The dipole moment μ_y of guaiacol from density matrices under an energy cap

Guaiacol, C₇H₈O₂, has the SMILES COc1ccccc1O, whose order numbers its heavy atoms. Its heavy atoms are held planar, with these (x, y, z) in Å and their images under x → −x: C1 (0, −0.32, −2.66), O2 (0, 0.65, −1.62), C3 (0, 0.21, −0.32), C4 (0, −1.12, 0.10), C5 (0, −1.42, 1.47), C6 (0, −0.39, 2.41), C7 (0, 0.95, 1.99), C8 (0, 1.25, 0.63), O9 (0, 2.55, 0.22), H on C1 (0, 0.24, −3.59), H on C1 (0.90, −0.95, −2.61), H on O9 (0, 2.53, −0.76). The other hydrogens lie on the outer bisectors, with C–H = 1.09 Å. π means odd in x. Ĥ is the Coulomb Hamiltonian of 8 of its 12 valence π electrons (58 electrons in all are frozen) in 8 orbitals: π₃² π₄² π₅² π₆² of Hartree–Fock (RHF) in 6-31G, and the 4 virtual π combinations closest to the STO-3G space. Its rounded integrals define a finite-basis problem, not the continuum one. Energies are in mEh, with totals counted from E(RHF) = −419.271 Eh. The Fock levels are π₃ −512, π₄ −466 (22% on C5), π₅ −334 (32% each on C4 and C7), π₆ −303 (24% on C5), π₇ 226, π₈ 233, π₉ 452 and π₁₀ 635 (51% on H). Percentages are uncertified weights of orbitals on atoms (all H together) and, below, of vectors in excitations i → a of the RHF determinant (only the largest are listed).

ψ is the lowest of 1764 ¹A′ states (in Cs), and A is the dipole moment μ_y, Σqy over all charges q, about the centre of nuclear charge (in D). Operators are projected on these states. Enclose ⟨A⟩ in ψ by semidefinite programs over the 1108 elements of the one- and two-electron density matrices, given the electron number N, the spin S and an upper bound U on the energy. Bounds are rounded outwards. Widths are taken from the printed bounds; other table entries, intermediate steps and diagnostics use unrounded values.

The one-electron matrix of A has the rounded eigenvalues −7.03, −3.54, −0.68, −0.19, 3.09, 4.87, 6.4, 8.09, and the frozen electrons add −7.57. Filling the unrounded ones from either end with 4 pairs gives A₋ = −30.5 ≤ A ≤ A₊ = 37.4. Shell by shell, RHF gives −7.567 (frozen electrons) − 2×1.323 (π₃) + 2×1.981 (π₄) + 2×1.497 (π₅) + 2×0.126 (π₆) ≈ −3.00. Every state has ⟨O†O⟩ ≥ 0 for O ~ aa (D), a†a† (Q) and a†a (G), and ⟨O†O + OO†⟩ ≥ 0 for aaa (T1). For O ~ a†a that keep its spin and spatial symmetry, the eigenstate ψ also obeys 28 Brillouin equations ⟨[Ĥ, O]⟩ = 0 (B) and, being the lowest, stability, ⟨[O†, [Ĥ, O]]⟩ ≥ 0 (St). So ⟨A⟩ lies between the extremes of A over all density matrices that pass these tests and have ⟨Ĥ⟩ ≤ U; no gap is needed. With U = −61.75, from full CI, verified dual solutions give these intervals, whose widths are in units of 0.0317, the distance from RHF's −3.0049 to the uncertified true −3.0366:
conditions | largest block | seconds | energy ≥ | ⟨A⟩ | width
D and occupations ≤ 2 | 36 | 1.7 | −1756 | [−29.7, 31.7] | 1900
DQ | 36 | 2.1 | −222 | [−8.7, 4.6] | 420
DQG | 64 | 5.0 | −71.5 | [−4.9, −1.1] | 120
DQG + B | 64 | 3.6 | −71.5 | [−3.6, −2.3] | 41
DQG + T1 | 168 | 12 | −64.0 | [−3.9, −2.1] | 57
DQG + T1 + B | 168 | 13 | −64.0 | [−3.27, −2.78] | 15

B removes 66% of the DQG width. It cannot raise the energy bound, since the relaxed set is closed under orbital rotations. T1 takes the distance from that bound to U from 9.75 to 2.25, for which a square-root law predicts a width of 3.8×√(2.25/9.75) ≈ 1.8; it is 1.8. Keeping occupations between 0 and 2, DQG + B gives [−3.9, −2.0] without D, [−3.8, −2.0] without Q and [−5.9, 3.8] without G.

On states of this N and S, with the squares O†O sorted by O's spin, the DQG certificates read, with rounded multipliers, A + 4.9 ⪰ 0.0932(U − Ĥ) + squares, whose mean in ψ includes 45% from singlet G, 31% from triplet G and 11% from singlet D; and −1.1 − A ⪰ 0.0974(U − Ĥ) + squares, whose mean in ψ includes 45% from singlet G, 29% from triplet G and 11% from singlet D. DQG's extreme one-electron density matrices (uncertified) differ most in:
element | of A | at the minimum | in ψ | at the maximum
π₆–π₈ | 3.45 | −0.122 | −0.005 | 0.121
π₅–π₇ | 3.16 | −0.101 | −0.003 | 0.089
π₆–π₇ | 1.04 | −0.039 | 0.002 | 0.032
π₅–π₈ | 1.06 | −0.034 | −0.006 | 0.036
The minimum has |⟨[Ĥ, O]⟩| = 130 for the rotation of π₆ into π₈, and a violated doublet T1 condition, led by a(π₅) a(π₅) a(π₇). The maximum has |⟨[Ĥ, O]⟩| = 140 for the rotation of π₆ into π₈, and a violated doublet T1 condition, led by a(π₅) a(π₅) a(π₇).

Looser caps give these intervals, beside the extremes over genuine states under the same cap:
cap U | all ¹A′ states (uncertified) | DQG | DQG + B | DQG + B + St
none | – | [−30.5, 37.4] | [−25.2, 34.0] | [−14.0, 16.3]
0 (RHF) | [−7.6, 1.8] | [−8.0, 2.3] | [−4.9, −0.7] | [−4.9, −0.7]
−58.3 (CISD) | [−4.1, −1.9] | [−5.2, −0.8] | [−3.7, −2.2] | [−3.7, −2.2]
−61.75 (full CI) | [−3.09, −2.98] | [−4.9, −1.1] | [−3.6, −2.3] | [−3.6, −2.3]

Under the RHF and CISD caps, DQG + B gives a narrower interval than perfect knowledge of which density matrices belong to states would. With no cap, B and St leave 45% of DQG's interval, and B alone 87%. Every interval contains the RHF value, −3.005, so the direction of the correlation shift is not decided. ⟨A⟩ is negative, as DQG is the first to prove.